The minimal polynomial of an Ising–XXZ model on an open chain of three sites

Each site has a spin ½ with Pauli matrices X, Y, Z, and a string is a product of these. Without writing a matrix, find the lowest eigenvalue E₀ of
  (a) H = Z₁Z₂ + 2Z₂Z₃ + X₂X₃ + Y₂Y₃
  (b) H = 3Z₁Z₂ + 3Z₂Z₃ + X₁X₂ + Y₁Y₂
  (c) H = 3Z₁Z₂ + 3Z₂Z₃ + 4X₂X₃ + 4Y₂Y₃
  (d) H = Z₁Z₂ + Z₂Z₃ + 2X₂X₃ + 2Y₂Y₃

(a) In H², only commuting pairs leave cross terms:
  2(Z₁Z₂)(2Z₂Z₃) = 4Z₁Z₃
  2(2Z₂Z₃)(X₂X₃) = −4Y₂Y₃
  2(2Z₂Z₃)(Y₂Y₃) = −4X₂X₃
  2(X₂X₃)(Y₂Y₃) = −2Z₂Z₃
Multiplying on,
  H² = 7 + 4Z₁Z₃ − 4Y₂Y₃ − 4X₂X₃ − 2Z₂Z₃
  H³ = −12 + 15Z₁Z₂ + 26Z₂Z₃ + 17X₂X₃ + 17Y₂Y₃ − 2Z₁Z₃
  H⁴ = 101 + 56Z₁Z₃ − 72Y₂Y₃ − 72X₂X₃ − 60Z₂Z₃ − 16Z₁Z₂

Try H⁴ = a + bH + cH² + dH³. Four of the coefficients require
  Z₁Z₂: b + 15d = −16
  Z₁Z₃: 4c − 2d = 56
  constant: a + 7c − 12d = 101
  Z₂Z₃: 2b − 2c + 26d = −60
The only solution is a = 3, b = −16, c = 14, d = 0, and it fits every string. No lower degree works, so the eigenvalues are exactly the roots of x⁴ − 14x² + 16x − 3 = (x − 3)(x − 1)(x² + 4x − 1). The lowest root is −2 − √5 ≈ −4.2361.

Dividing out that root leaves q(x) = x³ + (−2 − √5)x² + (−5 + 4√5)x + 6 − 3√5, with q(E₀) = −80 − 40√5, and the projector on the lowest level is
  q(H)/q(E₀) = (1/4)[1 − (√5/5)Z₁Z₂ − Z₂Z₃ − (2√5/5)X₂X₃ − (2√5/5)Y₂Y₃ + (√5/5)Z₁Z₃].
Its trace is 8·(1/4) = 2, the number of ground states, and each coefficient in the bracket is that string's mean over them. As a check, ⟨H⟩ = −√5/5 + 2·(−1) − 2√5/5 − 2√5/5 = −2 − √5.

(b) The cross terms are
  2(3Z₁Z₂)(3Z₂Z₃) = 18Z₁Z₃
  2(3Z₁Z₂)(X₁X₂) = −6Y₁Y₂
  2(3Z₁Z₂)(Y₁Y₂) = −6X₁X₂
  2(X₁X₂)(Y₁Y₂) = −2Z₁Z₂
Multiplying on,
  H² = 20 + 18Z₁Z₃ − 6Y₁Y₂ − 6X₁X₂ − 2Z₁Z₂
  H³ = −18 + 126Z₁Z₂ + 114Z₂Z₃ + 40X₁X₂ + 40Y₁Y₂ − 6Z₁Z₃
  H⁴ = 800 + 720Z₁Z₃ − 264Y₁Y₂ − 264X₁X₂ − 152Z₁Z₂ − 72Z₂Z₃

Try H⁴ = a + bH + cH² + dH³. Four of the coefficients require
  Z₂Z₃: 3b + 114d = −72
  Z₁Z₃: 18c − 6d = 720
  constant: a + 20c − 18d = 800
  Z₁Z₂: 3b − 2c + 126d = −152
The only solution is a = 0, b = −24, c = 40, d = 0, which fits every string and gives x⁴ − 40x² + 24x = x(x − 6)(x² + 6x − 4). The lowest root is −3 − √13 ≈ −6.6056.

Now q(x) = x³ + (−3 − √13)x² + (−18 + 6√13)x, with q(E₀) = −312 − 80√13, and
  q(H)/q(E₀) = (1/4)[1 − Z₁Z₂ − (3√13/13)Z₂Z₃ − (2√13/13)X₁X₂ − (2√13/13)Y₁Y₂ + (3√13/13)Z₁Z₃].
Its trace is 8·(1/4) = 2. As a check, ⟨H⟩ = 3·(−1) + 3·(−3√13/13) − 2√13/13 − 2√13/13 = −3 − √13.

(c) The cross terms are
  2(3Z₁Z₂)(3Z₂Z₃) = 18Z₁Z₃
  2(3Z₂Z₃)(4X₂X₃) = −24Y₂Y₃
  2(3Z₂Z₃)(4Y₂Y₃) = −24X₂X₃
  2(4X₂X₃)(4Y₂Y₃) = −32Z₂Z₃
Multiplying on,
  H² = 50 + 18Z₁Z₃ − 24Y₂Y₃ − 24X₂X₃ − 32Z₂Z₃
  H³ = −288 + 204Z₁Z₂ + 396Z₂Z₃ + 400X₂X₃ + 400Y₂Y₃ − 96Z₁Z₃
  H⁴ = 5000 + 1800Z₁Z₃ − 3936Y₂Y₃ − 3936X₂X₃ − 4352Z₂Z₃ − 1152Z₁Z₂

Try H⁴ = a + bH + cH² + dH³. Four of the coefficients require
  Z₁Z₂: 3b + 204d = −1152
  Z₁Z₃: 18c − 96d = 1800
  constant: a + 50c − 288d = 5000
  Z₂Z₃: 3b − 32c + 396d = −4352
The only solution is a = 0, b = −384, c = 100, d = 0, which fits every string and gives x⁴ − 100x² + 384x = x(x − 6)(x² + 6x − 64). The lowest root is −3 − √73 ≈ −11.5440.

Now q(x) = x³ + (−3 − √73)x² + (−18 + 6√73)x, with q(E₀) = −1752 − 200√73, and
  q(H)/q(E₀) = (1/4)[1 − (3√73/73)Z₁Z₂ − Z₂Z₃ − (8√73/73)X₂X₃ − (8√73/73)Y₂Y₃ + (3√73/73)Z₁Z₃].
Its trace is 8·(1/4) = 2. As a check, ⟨H⟩ = 3·(−3√73/73) + 3·(−1) + 4·(−8√73/73) + 4·(−8√73/73) = −3 − √73.

(d) The cross terms are
  2(Z₁Z₂)(Z₂Z₃) = 2Z₁Z₃
  2(Z₂Z₃)(2X₂X₃) = −4Y₂Y₃
  2(Z₂Z₃)(2Y₂Y₃) = −4X₂X₃
  2(2X₂X₃)(2Y₂Y₃) = −8Z₂Z₃
Multiplying on,
  H² = 10 + 2Z₁Z₃ − 4Y₂Y₃ − 4X₂X₃ − 8Z₂Z₃
  H³ = −24 + 12Z₁Z₂ + 28Z₂Z₃ + 40X₂X₃ + 40Y₂Y₃ − 8Z₁Z₃
  H⁴ = 200 + 40Z₁Z₃ − 144Y₂Y₃ − 144X₂X₃ − 192Z₂Z₃ − 32Z₁Z₂

Try H⁴ = a + bH + cH² + dH³. Four of the coefficients require
  Z₁Z₂: b + 12d = −32
  Z₁Z₃: 2c − 8d = 40
  constant: a + 10c − 24d = 200
  Z₂Z₃: b − 8c + 28d = −192
The only solution is a = 0, b = −32, c = 20, d = 0, which fits every string and gives x⁴ − 20x² + 32x = x(x − 2)(x² + 2x − 16). The lowest root is −1 − √17 ≈ −5.1231.

Now q(x) = x³ + (−1 − √17)x² + (−2 + 2√17)x, with q(E₀) = −136 − 40√17, and
  q(H)/q(E₀) = (1/4)[1 − (√17/17)Z₁Z₂ − Z₂Z₃ − (4√17/17)X₂X₃ − (4√17/17)Y₂Y₃ + (√17/17)Z₁Z₃].
Its trace is 8·(1/4) = 2. As a check, ⟨H⟩ = −√17/17 − 1 + 2·(−4√17/17) + 2·(−4√17/17) = −1 − √17.